SU(4) electrons at fillings 2/5, 4/5 and 7/3 of the lowest Landau level, near a stronger dielectric

Electrons with four degenerate flavours on the infinite plane are confined to the lowest Landau level, with ν particles per flux quantum. Lengths are in magnetic lengths ℓ, and energies in e²/ℓ. A half-space with 3 times the host's permittivity begins at distance 0.6, which gives each unit charge an image −0.5. The pair potential is v(r) = 1/r − 0.5/√(r² + 1.44), with transform v̂(k) = 2π(1 − 0.5 exp(−1.2k))/k. We bound ε, the least interaction energy per particle less the uniform mean field, over all flavour states, in this projected model.

Bounds are rounded outwards: lower ones and their terms down, and upper ones (the trial states' energies) up. Gaps and percentages come from the printed numbers.

The guiding centres Rⱼ have a structure factor s = ⟨|Σⱼ exp(ik·Rⱼ)|²⟩/N ≥ 0, averaged over angles and without the mean density's peak. Write x = k² and [f] = ∫s f exp(−x/2) dx. A particle has on average aₘ = 2ν − 2(−1)ᵐ + [Lₘ] ≥ 0 partners of relative angular momentum m, with Laguerre's Lₘ(x). Swapping a pair's flavours gives −(−1)ᵐ, so the SU(4) generators' structure factor, also nonnegative, has moments [Lₘ]′ = 15/2 − (5/4)aₘ for even m and −15/2 + (3/4)aₘ for odd m. Pairs of holes can't be negative in number either, so aₘ ≥ 20 − 40/ν for odd m and 12 − 24/ν for even m. With U = v̂/(4π), ε = ε₀ + [U]/2, where ε₀ = −½∫U exp(−x/2) dx = −0.47852, rounded down. Since s ≥ 0, any W ≤ U has [W] ≤ [U], and any Y ≥ 0 has [Y] ≥ 0. A certificate is a W whose moment the constraints bound from below. Interval arithmetic proves each inequality for all x > 0.

ν = 2/5.
W = 0.33675L₀ + 0.034L₁ = 0.37075 − 0.034x ≤ U
Y = 0.001L₀ ≥ 0

x | 0.5 | 1 | 2 | 3.3 | 7 | 10 | 15
U | 0.5558 | 0.4247 | 0.3212 | 0.2597 | 0.1850 | 0.1563 | 0.1285
W | 0.3538 | 0.3368 | 0.3028 | 0.2586 | 0.1328 | 0.0308 | −0.1393
Y | 0.0010 | 0.0010 | 0.0010 | 0.0010 | 0.0010 | 0.0010 | 0.0010

So [W] − [Y]′ = 0.598 − 0.7415ν + 0.338a₀ + 0.034a₁, and ε ≥ −0.47852 + 0.15070 = −0.32782.

ν = 4/5.
W = 0.224L₀ + 0.008L₁ = 0.232 − 0.008x ≤ U

x | 0.5 | 1 | 2 | 4 | 7 | 10 | 15
U | 0.5558 | 0.4247 | 0.3212 | 0.2387 | 0.1850 | 0.1563 | 0.1285
W | 0.2280 | 0.2240 | 0.2160 | 0.2000 | 0.1760 | 0.1520 | 0.1120

So [W] = 0.432 − 0.464ν + 0.224a₀ + 0.008a₁, and ε ≥ −0.47852 + 0.03040 = −0.44812.

ν = 7/3. No short certificate was found that gains much.

Upper bounds come from Hartree–Fock states with full flavours and one partly filled. Uniform occupation f of a flavour gives its particles fε₀.

State | ν = 2/5 | ν = 4/5 | ν = 7/3
uniform occupation | −0.1914 | −0.3828 | −0.4329
stripes | −0.2752 (period 4.1) | −0.4057 (period 4.9) | −0.4457 (period 4.2)
triangular Wigner crystal | −0.2885 | −0.4114 (of holes) | −0.4482
triangular crystal of 2-particle bubbles | −0.2719 | −0.3982 (of holes) | −0.4444

Optimized lower bounds follow, first from the pair constraints up to a given m, and last with one group of them left out.

Constraints | ν = 2/5 | ν = 4/5 | ν = 7/3 | Time
s ≥ 0 alone | −0.4786 | −0.4786 | −0.4786 | –
m ≤ 1 | −0.3234 | −0.4473 | −0.4786 | 0.05 s
m ≤ 3 | −0.3203 | −0.4431 | −0.4786 | 0.05 s
m ≤ 5 | −0.3203 | −0.4419 | −0.4786 | 0.07 s
m ≤ 7 | −0.3203 | −0.4419 | −0.4786 | 0.09 s
m ≤ 11 | −0.3202 | −0.4418 | −0.4786 | 0.2 s
m ≤ 15 | −0.3202 | −0.4418 | −0.4786 | 0.2 s
m ≤ 19 | −0.3202 | −0.4418 | −0.4786 | 0.2 s
m ≤ 19 without aₘ ≥ 0 | −0.4786 | −0.4786 | −0.4786 | –
m ≤ 19 without the flavour channel | −0.3202 | −0.4418 | −0.4786 | –
m ≤ 19 without hole pairs | – | – | −0.4786 | –

With gaps relative to the best trial energy:
At ν = 2/5, −0.3202 ≤ ε ≤ −0.2885 (11%); at maximal polarization, the pair constraints of the one partly filled flavour give ε ≥ −0.3185.
At ν = 4/5, −0.4418 ≤ ε ≤ −0.4114 (7.4%); at maximal polarization, the pair constraints of the one partly filled flavour give ε ≥ −0.4136.
At ν = 7/3, −0.4786 ≤ ε ≤ −0.4482 (6.8%); at maximal polarization, the pair constraints of the one partly filled flavour give ε ≥ −0.4516.

The first amplitudes at the relaxations' optima are uncertified, and 0 means under 0.0005. They're left out for ν = 7/3.

m | 0 | 1 | 2 | 3 | 4 | 5 | 6 | 7
pseudopotential Vₘ | 0.635 | 0.258 | 0.181 | 0.147 | 0.127 | 0.113 | 0.103 | 0.0953
ν = 2/5: aₘ with pair constraints | 0 | 0 | 0 | 0.07 | 5.83 | 0 | 0 | 0
in the best trial state | 0 | 0.58 | 0 | 2.01 | 0 | 2.11 | 0 | 1.28
ν = 4/5: aₘ with pair constraints | 0 | 1.13 | 4.79 | 0 | 0 | 0 | 3.29 | 6.40
in the best trial state | 0 | 3.00 | 0 | 3.04 | 0 | 3.18 | 0 | 3.35